Weighted clusters for the spin-1/2 Heisenberg model on the line graph of the PtS net, J = (1, 1, 1, 1, 1)

Spins 1/2 sit on the infinite line graph of the PtS net (a site on each of its bonds, with two sites joined if those bonds meet). Its 3D cell has eight sites (A1 to A8), and A4(0,1,0) is A4 shifted by (0,1,0) cells. Each cell's 24 bonds form five symmetry classes:
class 1, J₁ = 1: A1–A2, A3–A4, A5–A8, A6–A7 (making dimers)
class 2, J₂ = 1: A1–A4(0,1,0), A2–A3(0,1,0), A5–A6, A7–A8 (making dimers)
class 3, J₃ = 1: A1–A3(0,1,0), A2–A4(0,1,0), A5–A7, A6–A8 (making dimers)
class 4, J₄ = 1: A1–A6(1,0,1), A1–A8(0,0,1), A2–A5, A2–A7(1,0,0), A3–A6(1,0,1), A3–A8(0,0,1), A4–A5, A4–A7(1,0,0) (making squares)
class 5, J₅ = 1: A1–A3, A2–A4, A5–A7(1,0,0), A6–A8(−1,0,0) (making dimers)
H = Σ J Sᵢ·Sⱼ counts each bond once, with ħ = 1. Bound the ground-state energy per site, e.

Bounds are rounded outwards (lower ones down, upper ones up), and a tiny safety margin can shift even round values. Gaps and percentages come from the printed numbers.

Let c₁, c₂, c₃, c₄, c₅ be the means of ⟨S·S⟩ over each class. Then e = 0.5 c₁ + 0.5 c₂ + 0.5 c₃ + c₄ + 0.5 c₅. Adding angular momenta shows 2c₄ + c₅ ≥ −3/4 on a triangle (A1, A3, A8(0,0,1)) and c₁ + c₂ + c₃ ≥ −3/4 on a triangle (A1, A2, A3(0,1,0)). Multiplying by 0.5 and 0.5 and summing gives e ≥ −0.7500.

Any state bounds e from above. These repeat a unit along the given cell vectors, perhaps with commuting or disjoint gates on top, so that interval arithmetic can evaluate them on the infinite lattice.
optimized unit | repeated by | e ≤
eight unentangled spins | (1,0,0) (0,1,0) (0,0,1) | −0.25 + 10⁻⁶
eight spins with 24 commuting gates exp(−iθSᶻSᶻ), one a bond, in local axes | (1,0,0) (0,1,0) (0,0,1) | −0.4331
one 16-site cluster | (1,1,0) (1,−1,0) (0,0,1) | −0.4413
one 16-site cluster joined by three 4-site gates | (1,1,0) (1,−1,0) (0,0,1) | −0.4982

For Anderson's cluster bound, spread one cell's total couplings, 4 for c₁, 4 for c₂, 4 for c₃, 8 for c₄ and 4 for c₅, over the matching terms in a cluster, to make an operator W. Averaged over its symmetry copies, ⟨W⟩ = 8e in the ground state, so e ≥ λ/8 for its lowest eigenvalue λ. The weights can be tuned, and other terms added with weights that cancel over equivalent places, since neither changes that average. These are six of 50 clusters tried with tuned weights, each the best trade-off of bound and simplicity in its size range, except II, picked as a weaker contrast:
I, A1 with its six neighbours: A1, A2, A3(0,1,0), A4(0,1,0), A3, A8(0,0,1), A6(1,0,1)
II, a class-1 bond with six of its eight neighbours: A1, A2, A3(0,1,0), A4(0,1,0), A5, A7(1,0,0), A8(0,0,1), A6(1,0,1)
III, A1 with its six neighbours and two further sites: A1, A2, A3(0,1,0), A4(0,1,0), A3, A8(0,0,1), A6(1,0,1), A5(0,0,1), A7(1,0,1)
IV, a class-3 bond with its eight neighbours: A1, A3(0,1,0), A2, A4(0,1,0), A3, A1(0,1,0), A8(0,0,1), A6(1,0,1), A8(0,1,1), A6(1,1,1)
V, a triangle with its ten neighbours: A1, A3, A8(0,0,1), A6(1,0,1), A6(0,0,1), A5(0,0,1), A7(0,0,1), A2, A4, A1(0,−1,0), A3(0,1,0), A2(0,−1,0), A4(0,1,0)
VI, a tetrahedron with its twelve neighbours: A1, A2, A3(0,1,0), A4(0,1,0), A3, A4, A1(0,1,0), A2(0,1,0), A5, A5(0,1,0), A7(1,0,0), A8(0,0,1), A6(1,0,1), A7(1,1,0), A8(0,1,1), A6(1,1,1)

The table has certified lower bounds on e, with the number of free weights in brackets. The gap is from a row's best bound to the best trial state's energy, relative to that energy's magnitude, 0.4982.
cluster | sites | bonds by class | equal weights | tuned weights | added pair terms | added four-site terms | gap | seconds
I | 7 | 2+2+2+4+2 | −0.6251 | −0.5626 (5) | none free | none free | 13% | <0.1
II | 8 | 2+2+2+4+2 | −0.7501 | −0.7501 (1) | none free | none free | 51% | 0.2
III | 9 | 4+2+2+4+3 | −0.8499 | −0.5626 (7) | −0.5626 (10) | −0.5625 (31) | 13% | 0.3
IV | 10 | 2+2+2+8+4 | −0.6251 | −0.5626 (3) | none free | none free | 13% | 0.2
V | 13 | 6+6+6+4+3 | −0.7383 | −0.5602 (12) | −0.5602 (27) | not run | 12% | 2
VI | 16 | 4+2+2+16+8 | −0.8165 | −0.5600 (3) | −0.5600 (4) | not run | 12% | 10
On VI, tuned weights close 81% of the gap from −0.8165 and added pair terms none. The 7 sites of I beat the 8 of II by 0.1875.

Number the sites of I from 1 to 7. Each row's terms share its weight evenly.
for | terms | equal weight | mean in a ground state of that W | tuned weight
c₁ | 1–2 | 2 | −0.264 | 3
c₁ | 3–4 | 2 | −0.396 | 1
c₂ | 1–4 | 2 | −0.122 | 3
c₂ | 2–3 | 2 | −0.184 | 1
c₃ | 1–3 | 2 | −0.114 | 3
c₃ | 2–4 | 2 | −0.171 | 1
c₄ | 1–6, 1–7 | 4 | −0.138 | 6
c₄ | 5–6, 5–7 | 4 | −0.207 | 2
c₅ | 1–5 | 2 | −0.224 | 3
c₅ | 6–7 | 2 | −0.337 | 1
Equal weights let c₄ be −0.207 on 5–6 but −0.138 on the equivalent 1–6. Tuning gives these two terms the weights 1.0 and 3.0, and both means become −0.186 in a mixture of the tuned W's lowest states. For total Sᶻ = 1/2, 3/2, 5/2, 7/2, W's lowest levels are −4.5000, −4.5000, −4.5000, 6.0000. With these rounded weights, interval Cholesky factorization proves W ≥ −4.5001, so e ≥ −0.5626.

The best lower bound is the table's entry for VI with tuned weights, whose certificate isn't printed. So −0.5600 ≤ e ≤ −0.4982, which is 0.2482 to 0.3100 below the unentangled state's −0.25. Diagonalizing 16 sites with periods (1,1,0) (1,−1,0) (0,0,1) gives an uncertified −0.5506.
uncertified mean | optimum of cluster VI | best trial state | difference × coefficient in e
c₁ | −0.1814 | −0.4667 | −0.1427
c₂ | −0.1870 | −0.0093 | 0.0889
c₃ | −0.1870 | −0.0093 | 0.0889
c₄ | −0.1884 | −0.0022 | 0.1862
c₅ | −0.1877 | −0.5069 | −0.1596
The last column adds up to 0.0617, which differs from cluster VI's gap of 0.0618 owing to rounding.

Retuning cluster V, without added terms, at other values of J₅ gives these bounds, beside some of its uncertified means:
J₅ | e ≥ | c₅
0.25 | −0.6162 | 0.22
0.5 | −0.5895 | 0.20
0.75 | −0.5665 | 0.16
1.25 | −0.6145 | −0.56
1.5 | −0.6898 | −0.63
2 | −0.8537 | −0.68
Used as a trial state at another J₅, the original ground state has energy e + (0.5 c₅)(J₅ − 1), which can't be below that row's bound. Since e ≤ −0.4982, J₅ = 2 gives c₅ ≥ (−0.8537 + 0.4982)/0.5 ≥ −0.711.